Temple's inequality for a sextic potential in two dimensions

(a) A particle in two dimensions has H = −∇² + V with V = 2r⁶ (ħ²/2m = 1). E₀ is its lowest energy. Enclose E₀ from the mean and variance of H in simple states, with a proved bound on the next level.
(b) E₀ is its lowest energy with angular momentum ℓ = 1. The rest is as in (a).
(c) E₀ is its lowest energy with angular momentum ℓ = 2. The rest is as in (a).

Bounds are rounded outwards (lower ones down, upper ones up), and energy variances are rounded up. Gaps and percentages come from the rounded numbers as printed.

(a) The ground state has no node, so work among radial states. Here ∇²ψ = ψ″ + ψ′/r, with weight r.

Let E₁ be the next level in this sector. The harmonic potential V₀ = 9r² has levels eₙ = 3(4n + 2). Since
  V − V₀ + 59/8 = 2r⁶ − 9r² + 59/8 = 2r²(r² − 5/4)² + 5(r² − 97/80)² + 31/1280 ≥ 0
min–max gives E₁ ≥ 18 − 59/8 = 85/8.

If E₁ ≥ ρ, then (H − E₀)(H − ρ) ≥ 0, so a state of mean energy η < ρ and variance σ² gives Temple's bounds η − σ²/(ρ − η) ≤ E₀ ≤ η. Take ρ = 85/8.

For ψ = φ = e^(−3r²/2), (H − 6)ψ = (2r⁶ − 9r²)φ. Averaging over the normalized φ², ⟨rⁿ⁺²⟩/⟨rⁿ⟩ = (n + 2)/6, so ⟨r²⟩ = 1/3, ⟨r⁴⟩ = 2/9, ⟨r⁶⟩ = 2/9, ⟨r⁸⟩ = 8/27 and ⟨r¹²⟩ = 80/81. Then
  (ψ, (H − 6)ψ) = ⟨2r⁶ − 9r²⟩ = 4/9 − 3 = −23/9
  ‖(H − 6)ψ‖² = ⟨4r¹² − 36r⁸ + 81r⁴⟩ = 320/81 − 32/3 + 18 = 914/81
so η = 6 − 23/9 = 31/9 and σ² = 914/81 − (23/9)² = 385/81. Thus E₀ ≥ 31/9 − (385/81)/(85/8 − 31/9) = 1177/423 > 2.782.

For ψ = (1 + r²)φ with φ = e^(−2r²), (H − 3)ψ = (2r⁸ + 2r⁶ − 16r⁴ + 5r² + 1)φ. Averaging over the normalized φ², ⟨rⁿ⁺²⟩/⟨rⁿ⟩ = (n + 2)/8, so ⟨r²⟩ = 1/4, ⟨r⁴⟩ = 1/8, ⟨r⁶⟩ = 3/32, ⟨r⁸⟩ = 3/32, ⟨r¹⁰⟩ = 15/128, ⟨r¹²⟩ = 45/256, ⟨r¹⁴⟩ = 315/1024 and ⟨r¹⁶⟩ = 315/512. Then
  ‖ψ‖² = ⟨r⁴ + 2r² + 1⟩ = 1/8 + 1/2 + 1 = 13/8
  (ψ, (H − 3)ψ) = ⟨2r¹⁰ + 4r⁸ − 14r⁶ − 11r⁴ + 6r² + 1⟩ = 15/64 + 3/8 − 21/16 − 11/8 + 3/2 + 1 = 27/64
  ‖(H − 3)ψ‖² = ⟨4r¹⁶ + 8r¹⁴ − 60r¹² − 44r¹⁰ + 280r⁸ − 156r⁶ − 7r⁴ + 10r² + 1⟩ = 315/128 + 315/128 − 675/64 − 165/32 + 105/4 − 117/8 − 7/8 + 5/2 + 1 = 111/32
so η = 3 + (27/64)/(13/8) = 339/104 and σ² = (111/32)/(13/8) − (27/104)² < 2.07. Thus E₀ ≥ 339/104 − 2.07/(85/8 − 339/104) > 2.978.

So 2.978 ≤ E₀ ≤ 3.260, a gap of 9.1% of the zero-point energy. Numerically (uncertified) E₀ ≈ 3.1031. On the same scale the lower bounds 2.782 and 2.978 miss it by 10% and 4.0%, and the upper bounds 3.445 and 3.260 by 11% and 5.1%. Weinstein's η − σ, which is first order in σ, gives only E₀ ≥ 1.820 for the last state.

(b) Writing ψ = re^(iθ)f(r) makes f a radial function in 4 dimensions, with ∇²f = f″ + 3f′/r and weight r³.

The harmonic potential V₀ = 9r² has levels eₙ = 3(4n + 4). Since
  V − V₀ + 23/3 = 2r⁶ − 9r² + 23/3 = 2r²(r² − 1)² + 4(r² − 11/8)² + 5/48 ≥ 0
min–max gives E₁ ≥ 24 − 23/3 = 49/3.

Take ρ = 49/3.

For f = φ = e^(−3r²/2), (H − 12)f = (2r⁶ − 9r²)φ. Averaging over the normalized φ², ⟨rⁿ⁺²⟩/⟨rⁿ⟩ = (n + 4)/6, so ⟨r²⟩ = 2/3, ⟨r⁴⟩ = 2/3, ⟨r⁶⟩ = 8/9, ⟨r⁸⟩ = 40/27 and ⟨r¹²⟩ = 560/81. Then
  (f, (H − 12)f) = ⟨2r⁶ − 9r²⟩ = 16/9 − 6 = −38/9
  ‖(H − 12)f‖² = ⟨4r¹² − 36r⁸ + 81r⁴⟩ = 2240/81 − 160/3 + 54 = 2294/81
so η = 12 − 38/9 = 70/9 and σ² = 2294/81 − (38/9)² = 850/81. Thus E₀ ≥ 70/9 − (850/81)/(49/3 − 70/9) = 4540/693 > 6.55.

For f = (1 + r²)φ with φ = e^(−2r²), (H − 8)f = (2r⁸ + 2r⁶ − 16r⁴ + 8r²)φ. Averaging over the normalized φ², ⟨rⁿ⁺²⟩/⟨rⁿ⟩ = (n + 4)/8, so ⟨r²⟩ = 1/2, ⟨r⁴⟩ = 3/8, ⟨r⁶⟩ = 3/8, ⟨r⁸⟩ = 15/32, ⟨r¹⁰⟩ = 45/64, ⟨r¹²⟩ = 315/256, ⟨r¹⁴⟩ = 315/128 and ⟨r¹⁶⟩ = 2835/512. Then
  ‖f‖² = ⟨r⁴ + 2r² + 1⟩ = 3/8 + 1 + 1 = 19/8
  (f, (H − 8)f) = ⟨2r¹⁰ + 4r⁸ − 14r⁶ − 8r⁴ + 8r²⟩ = 45/32 + 15/8 − 21/4 − 3 + 4 = −31/32
  ‖(H − 8)f‖² = ⟨4r¹⁶ + 8r¹⁴ − 60r¹² − 32r¹⁰ + 288r⁸ − 256r⁶ + 64r⁴⟩ = 2835/128 + 315/16 − 4725/64 − 45/2 + 135 − 96 + 24 = 1089/128
so η = 8 + (−31/32)/(19/8) = 577/76 and σ² = (1089/128)/(19/8) − (31/76)² = 9865/2888. Thus E₀ ≥ 577/76 − (9865/2888)/(49/3 − 577/76) = 57409/7972 > 7.20.

So 7.20 ≤ E₀ ≤ 7.60, a gap of 5.3% of the height above the bottom of the well. Numerically (uncertified) E₀ ≈ 7.490. On the same scale the lower bounds 6.55 and 7.20 miss it by 13% and 3.9%, and the upper bounds 7.78 and 7.60 by 3.9% and 1.5%. Weinstein's η − σ, which is first order in σ, gives only E₀ ≥ 5.74 for the last state.

(c) Writing ψ = r²e^(2iθ)f(r) makes f a radial function in 6 dimensions, with ∇²f = f″ + 5f′/r and weight r⁵.

The harmonic potential V₀ = 9r² has levels eₙ = 3(4n + 6). Since
  V − V₀ + 23/3 = 2r⁶ − 9r² + 23/3 = 2r²(r² − 1)² + 4(r² − 11/8)² + 5/48 ≥ 0
min–max gives E₁ ≥ 30 − 23/3 = 67/3.

Take ρ = 67/3.

For f = φ = e^(−5r²/3), (H − 20)f = (2r⁶ − 100r²/9)φ. Averaging over the normalized φ², ⟨rⁿ⁺²⟩/⟨rⁿ⟩ = 3(n + 6)/20, so ⟨r²⟩ = 9/10, ⟨r⁴⟩ = 27/25, ⟨r⁶⟩ = 81/50, ⟨r⁸⟩ = 729/250 and ⟨r¹²⟩ = 45927/3125. Then
  (f, (H − 20)f) = ⟨2r⁶ − 100r²/9⟩ = 81/25 − 10 = −169/25
  ‖(H − 20)f‖² = ⟨4r¹² − 400r⁸/9 + 10000r⁴/81⟩ = 183708/3125 − 648/5 + 400/3 = 586124/9375
so η = 20 − 169/25 = 331/25 and σ² = 586124/9375 − (169/25)² < 16.9. Thus E₀ ≥ 331/25 − 16.9/(67/3 − 331/25) > 11.38.

So 11.38 ≤ E₀ ≤ 13.24, a gap of 14% of the height above the bottom of the well. Numerically (uncertified) E₀ ≈ 12.870. On the same scale the lower bound misses it by 12%, and the upper by 2.9%. Weinstein's η − σ, which is first order in σ, gives only E₀ ≥ 9.12 for this state.